Casimir bounds for spins 1 and 3/2 on a 5-site fragment of the honeycomb lattice

Sites 1, 4, 5 have spin s = 1; sites 2, 3 have spin s = 3/2. H = Σ J Sᵢ·Sⱼ over 4 bonds:
J = 1 on 1–3, 2–4, 3–4, 3–5
Bound E₀, the lowest of its 432 energies, by splitting H into solvable pieces.

Bounds are rounded outwards (lower ones down, upper ones up). Gaps, the slack and its shares come from the printed numbers.

If H is a sum of pieces, E₀ is at least the sum of their lowest eigenvalues. S(A) sums the spins on the sites A, so S(A)² = Σ s(s+1) + 2Σ Sᵢ·Sⱼ. Two such spins of sizes a and b, coupled to c (written a ⊗ b → c), have S(A)·S(B) = [c(c+1) − a(a+1) − b(b+1)]/2. Images are under (1 5).

Minimizing each bond, E₀ ≥ −4×1×(3/2 + 1) = −10. That would need S₃·S(1,4,5) = −3×2.5 = −7.5, below its minimum −6.

A star is a site with some of its neighbours. A linear program shares the couplings among stars:
  S₃·S(1,5) ≥ −(3/2)×(2 + 1) = −4.5
  S₄·S(2,3) ≥ −1×(3 + 1) = −4
So E₀ ≥ −4.5 − 4 = −8.5.

Any state's mean energy bounds E₀ from above. A collinear state with 2, 3 down satisfies every bond and gives −4×1.5 = −6. In a coupled state Sᵢ acts as gᵢS(A) (projection theorem), with g = 1 at first. Joining A to B adds the energy K times the product S(A)·S(B), where K = Σ J gᵢgⱼ over the bonds between them:
  Align S(1,4,5) to 3: g = 1/3.
  Align S(2,3) to 3: g = 1/2.
  S(1,4,5) with S(2,3), 3 ⊗ 3 → 0: product (0 − 12 − 12)/2 = −12, K = 4×1×(1/3)×(1/2) = 2/3, energy −8.
So E₀ ≤ −8, with S = 0.

method | certified E₀ | relative gap to −8.1582
4 bonds | ≥ −10.0000 | 23%
+ 5 stars | ≥ −8.5000 | 4.2%
+ mixtures of S(A)², S(B)², S(A)·S(B) (<0.1 s) | ≥ −8.5000 | 4.2%
SDP, ⟨O†O⟩ ≥ 0 for O linear in the spins (7 moments, <0.1 s) | ≥ −10.9545 | 34%
SDP, O quadratic (41 moments, <0.1 s) | ≥ −8.1645 | 0.077%
collinear | ≤ −6.0000 | 26%
coupled | ≤ −8.0000 | 1.9%
diagonalization (blocks ≤ 21, <0.1 s) | −8.1583 to −8.1582 | 0

Uncertified ⟨Sᵢ·Sⱼ⟩, averaged over images, in the ground state (coupled state in brackets): −2.13 (−2.00) on 1–3, −2.27 (−2.00) on 2–4, −1.62 (−2.00) on 3–4. The last split's slack, −8.1582 + 8.5 = 0.3418, divides among its pieces by how far their means in that state (from unrounded correlations) exceed their minima:
piece | mean | minimum | share with images
S₃·S(1,5) | −4.267 | −4.5 | 68%
S₄·S(2,3) | −3.891 | −4 | 32%

Diagonalization finds S = 0 for the ground state. It puts other total spins, led by 1, above −7.8833, so at least 0.2749 higher.